A donor with three different masses

The masses along x, y and z are 1, 4 and 10. In effective atomic units H = ½p_x² + 0.125p_y² + 0.05p_z² − 1/r. Enclose E, the lowest level with even parity under x → −x, even parity under y → −y and even parity under z → −z, in the 3D continuum.

Bounds are rounded outwards (lower ones down, upper ones up). Gaps and percentages come from the printed numbers.

Lowering every inverse mass to 0.1 leaves a Coulomb level with n = 1, so E ≥ −1/(2·0.1·1²) ≥ −5.000. The kinetic energy contains 0.05(p_x² + p_y² + p_z²) and 0.075(p_x² + p_y²). Each can take part of the charge, as a Coulomb problem in 3 and 2 dimensions with n ≥ 1 and 1/2. Shares in the ratio 0.1 : 0.0375 give E ≥ −1/0.275 ≥ −3.637. From above, the trial function e^(−λr) with nℓ, abs(m) = 1s, 0 has ⟨H⟩ = 0.225λ² − λ, and λ = 2.2 gives E ≤ −1.111.

To prove E ≥ ε, show that H − ε has no negative eigenvalue. For a share t of the kinetic energy, write H − ε = [t(p² + λ²)/2 − 1/r] + W. The bracket is diagonal in the Sturmians, which are Coulomb functions with the common exponent λ and ⟨1/r⟩ = 1. Its entries are tλn − 1, with n = radial nodes + ℓ + 1, so only the first few are negative. W is a sum of squares ‖Xψ‖². Projecting each Xψ on a few Sturmians can only lower it, and leaves a finite matrix (Bazley–Fox).

Take t = 0.1, λ = 6.5 and ε = −2.113, so that W = 0.45p_x² + 0.075p_y² + 0.0005. Drop the last term, which is positive. Let c₁ to c₈ be ψ's coefficients on (nℓ, abs(m)) = (1s, 0), (2s, 0), (3s, 0), (3d, 2), (3d, 0), (4s, 0), (4d, 2), (4d, 0). The bracket is nonnegative on all others, and on these it gives
  −0.35c₁² + 0.3c₂² + 0.95c₃² + 0.95c₄² + 0.95c₅² + 1.6c₆² + 1.6c₇² + 1.6c₈².
Projected on n ≤ 3, the term in p_x² adds
  0.8775(c₁ + (√2/3)c₂ − (√3/3)c₃ − √2 c₄ + (√6/3)c₅ − (1/3)c₆ − (√3/3)c₇ + (1/3)c₈)²
  + 0.9750(c₂ − (√2/2)c₆ − (√6/2)c₇ + (√2/2)c₈)².
The term in p_y² adds
  0.1463(c₁ + (√2/3)c₂ − (√3/3)c₃ + √2 c₄ + (√6/3)c₅ − (1/3)c₆ + (√3/3)c₇ + (1/3)c₈)²
  + 0.1625(c₂ − (√2/2)c₆ + (√6/2)c₇ + (√2/2)c₈)².
The sum has the diagonal 0.674, 1.67, 1.29, 3.00, 1.63, 2.28, 3.65, 2.28. Eliminating c₈ down to c₁ gives the pivots 2.28, 3.34, 1.97, 1.57, 2.44, 1.10, 0.881, 0.018. With no negative pivots, E ≥ −2.113.

Now every square is projected on n ≤ N + 1 and ℓ ≤ max ℓ + 1. The upper bound is Rayleigh–Ritz's on n ≤ N, with its own λ, and both are checked in interval arithmetic.
N | max ℓ | functions | λ | t | lower | upper | gap/binding | seconds, given λ
1 | 0 | 1 | 6.5 | 0.099 | −2.10 | −1.11 | 0.66 | 0.08
2 | 1 | 2 | 6.5 | 0.097 | −2.08 | −1.11 | 0.64 | 0.08
3 | 2 | 5 | 6 | 0.091 | −1.65 | −1.40 | 0.17 | 0.07
5 | 4 | 14 | 6 | 0.086 | −1.550 | −1.482 | 0.045 | 0.08
7 | 6 | 30 | 6 | 0.084 | −1.526 | −1.5013 | 0.016 | 0.08
10 | 9 | 70 | 8 | 0.047 | −1.5151 | −1.5064 | 0.0058 | 0.1
14 | 10 | 154 | 8 | 0.047 | −1.5108 | −1.50847 | 0.0015 | 0.2
20 | 12 | 336 | 12 | 0.02 | −1.50944 | −1.50885 | 3.9e-4 | 0.4
28 | 15 | 672 | 15 | 0.013 | −1.50909 | −1.50892 | 1.1e-4 | 2
The binding energy obeys 1.50892 ≤ −E ≤ 1.50909, and relative gaps use its lower end. The earlier lower bounds fall short of the best upper one by 231% (heaviest mass), 141% (split charge) and 40% (the worked projection).

At N = 14 and ε = −1.5108, W = 0.4765p_x² + 0.1015p_y² + 0.0265p_z² + 0.0068. Without the term in p_x², the bound is −4.5; without p_y², the bound is −2.38; without p_z², the bound is −1.79.

Keeping only the lowest angular momenta, at N = 14 and the same λ, with t searched afresh:
max ℓ | its weight in ψ at N = 28 (uncertified) | lower | upper
0 | 0.8623 | −2.02 | −1.11
2 | 0.1201 | −1.585 | −1.426
4 | 0.0150 | −1.523 | −1.492
6 | 0.0022 | −1.5129 | −1.5055
8 | 3.4e-4 | −1.5111 | −1.5080

The best Ritz function's moments (uncertified), with the first trial's in brackets, are ⟨1/r⟩ ≈ 3.02 (2.20), ⟨x²⟩ ≈ 0.258 (0.207), ⟨y²⟩ ≈ 0.0871 (0.207), ⟨z²⟩ ≈ 0.0437 (0.207), ⟨p_x²⟩ ≈ 1.35 (1.61), ⟨p_y²⟩ ≈ 3.78 (1.61) and ⟨p_z²⟩ ≈ 7.19 (1.61).

Other levels, bounded the same way:
sector | level | lower | upper | level − E ≥ | ≤
even in x, even in y, odd in z | 1 | −0.5627 | −0.5625 | 0.9462 | 0.9466
even in x, odd in y, even in z | 1 | −0.4121 | −0.4119 | 1.0968 | 1.0972
even in x, odd in y, odd in z | 1 | −0.2384 | −0.2383 | 1.2705 | 1.2708

Varying the mass along z:
mass along z | binding at least | at most
3 | 1.0881 | 1.0884
7 | 1.3812 | 1.3815
10 | 1.5089 | 1.5091
14 | 1.6299 | 1.6306